23 free fermions in a dodecomino

· · A · B C D
· E F G H I ·
J K L · · · ·

A to L are unit squares. Spinless fermions fill the lowest 23 levels λₙ of the continuum −∇² in their union, which has hard walls. Bound each level and the total energy. Do these levels obey Pólya's conjecture?

Bounds are rounded outwards (lower ones down, upper ones up), and the levels' ratios to Pólya's bound are rounded down. Gaps and percentages come from the printed bounds.

With area 12, the Li–Yau bound on the sum is 2π×23²/12 ≥ 276.9. Cutting the region into rectangles, and freeing each side that isn't entirely wall, lowers every level. A rectangle's levels are π² times the sum of (half-waves/length)² along x and y:

piece | size | hard on | levels/π²
A | 1×1 | left, right, top | 1 + (1/2)² = 5/4; too high: 1 + (3/2)² = 13/4
BCHI | 2×2 | bottom, top | 0 + (1/2)² = 1/4; (1/2)² + (1/2)² = 1/2; 0 + 1 = 1; (1/2)² + 1 = 5/4; 1 + (1/2)² = 5/4; 1 + 1 = 2; 0 + (3/2)² = 9/4; (1/2)² + (3/2)² = 5/2; (3/2)² + (1/2)² = 5/2; too high: 1 + (3/2)² = 13/4
D | 1×1 | right, bottom, top | (1/2)² + 1 = 5/4; too high: (3/2)² + 1 = 13/4
EF | 2×1 | left | (1/4)² + 0 = 1/16; (3/4)² + 0 = 9/16; (1/4)² + 1 = 17/16; (3/4)² + 1 = 25/16; (5/4)² + 0 = 25/16; too high: (5/4)² + 1 = 41/16
G | 1×1 | bottom, top | 0 + 1 = 1; 1 + 1 = 2; too high: 0 + 2² = 4
JKL | 3×1 | left, right, bottom | (1/3)² + (1/2)² = 13/36; (2/3)² + (1/2)² = 25/36; 1 + (1/2)² = 5/4; (4/3)² + (1/2)² = 73/36; (1/3)² + (3/2)² = 85/36; too high: (2/3)² + (3/2)² = 97/36

Hard partitions raise every level:

piece | size | levels/π²
A, D, G, J | 1×1 | 1 + 1 = 2; too high: 1 + 2² = 5
BCHI, EFKL | 2×2 | (1/2)² + (1/2)² = 1/2; (1/2)² + 1 = 5/4; 1 + (1/2)² = 5/4; 1 + 1 = 2; (1/2)² + (3/2)² = 5/2; (3/2)² + (1/2)² = 5/2; 1 + (3/2)² = 13/4; (3/2)² + 1 = 13/4; (1/2)² + 2² = 17/4; 2² + (1/2)² = 17/4; too high: (3/2)² + (3/2)² = 9/2

Crouzeix–Raviart levels μₙ on triangles of diameter at most h give 1/λₙ ≤ 1/μₙ + (0.1893h)² (Liu). This proves λ₂₆ ≥ 38.2, which lets the Lehmann–Goerisch method turn 25 piecewise polynomial Ritz functions into lower bounds. Level by level, there are four lower bounds and two upper ones:

n | ≥ cut | ≥ enclosing 7×3 box | ≥ Liu | ≥ Lehmann | ≤ Ritz | ≤ partitioned
1 | 0.61 | 1.29 | 4.15 | 4.1859 | 4.1860 | 4.94
2 | 2.46 | 1.90 | 4.48 | 4.5063 | 4.5064 | 4.94
3 | 3.56 | 2.90 | 8.08 | 8.1781 | 8.1782 | 12.34
4 | 4.93 | 4.31 | 9.32 | 9.4096 | 9.4097 | 12.34
5 | 5.55 | 4.58 | 11.49 | 11.5876 | 11.5877 | 12.34
6 | 6.85 | 5.19 | 11.91 | 12.0076 | 12.0077 | 12.34
7 | 9.86 | 6.13 | 12.22 | 12.2925 | 12.2926 | 19.74
8 | 9.86 | 6.19 | 12.98 | 13.0801 | 13.0803 | 19.74
9 | 10.48 | 7.60 | 14.84 | 14.9513 | 14.9514 | 19.74
10 | 12.33 | 8.34 | 15.81 | 15.9229 | 15.9230 | 19.74
11 | 12.33 | 9.42 | 17.79 | 17.9309 | 17.9310 | 19.74
12 | 12.33 | 10.07 | 19.60 | 19.7392 | 19.7393 | 19.74
13 | 12.33 | 10.67 | 21.21 | 21.4391 | 21.4393 | 24.68
14 | 12.33 | 10.96 | 22.63 | 22.9339 | 22.9341 | 24.68
15 | 15.42 | 11.63 | 22.98 | 23.2341 | 23.2342 | 24.68
16 | 15.42 | 11.68 | 23.98 | 24.2706 | 24.2708 | 24.68
17 | 19.73 | 13.09 | 24.27 | 24.5280 | 24.5282 | 32.08
18 | 19.73 | 13.98 | 26.46 | 26.7562 | 26.7565 | 32.08
19 | 20.01 | 14.25 | 28.36 | 28.7396 | 28.7400 | 32.08
20 | 22.20 | 14.90 | 30.62 | 31.0617 | 31.0627 | 32.08
21 | 23.30 | 17.12 | 31.30 | 31.7000 | 31.7010 | 41.95
22 | 24.67 | 17.27 | 33.29 | 33.8014 | 33.8034 | 41.95
23 | 24.67 | 17.41 | 34.51 | 35.0069 | 35.0104 | 41.95

Below, bracketing sums the cut and partitioned columns, and the finer Liu row and the last row sum theirs. The other rows are separate runs. Rows with a polynomial degree use Lehmann–Goerisch and Ritz, on meshes that are plain or graded towards the re-entrant corners. Liu's totals are compared with the last upper bound.

method | size | total ≥ | total ≤ | gap/upper | time
bracketing | 6 and 6 pieces | 300 | 531 | 44% | –
Liu, h = 0.35 | 532 edges | 385.1 | – | 14% | 0.1 s
Liu, h = 0.088 | 9040 edges | 442.2 | – | 1.1% | 1.4 s
degree 2 | 149 functions | no bound, as Ritz value 25 is 40.40 | 474.0 | – | 10 ms
degree 3 | 367 functions | 430 | 450 | 4.4% | 40 ms
degree 3, graded | 979 functions | 440.5 | 448.2 | 1.7% | 0.1 s
degree 5, graded | 4571 functions | 447.263 | 447.274 | 0.0025% | 0.6 s

Pólya's λₙ ≥ 4πn/12 holds for all 23: in order, the levels are at least 3.99, 2.15, 2.60, 2.24, 2.21, 1.91, 1.67, 1.56, 1.58, 1.52, 1.55, 1.57, 1.57, 1.56, 1.47, 1.44, 1.37, 1.41, 1.44, 1.48, 1.44, 1.46, 1.45 times as high. Summed, it would give 289.0, or 65% of the last upper bound.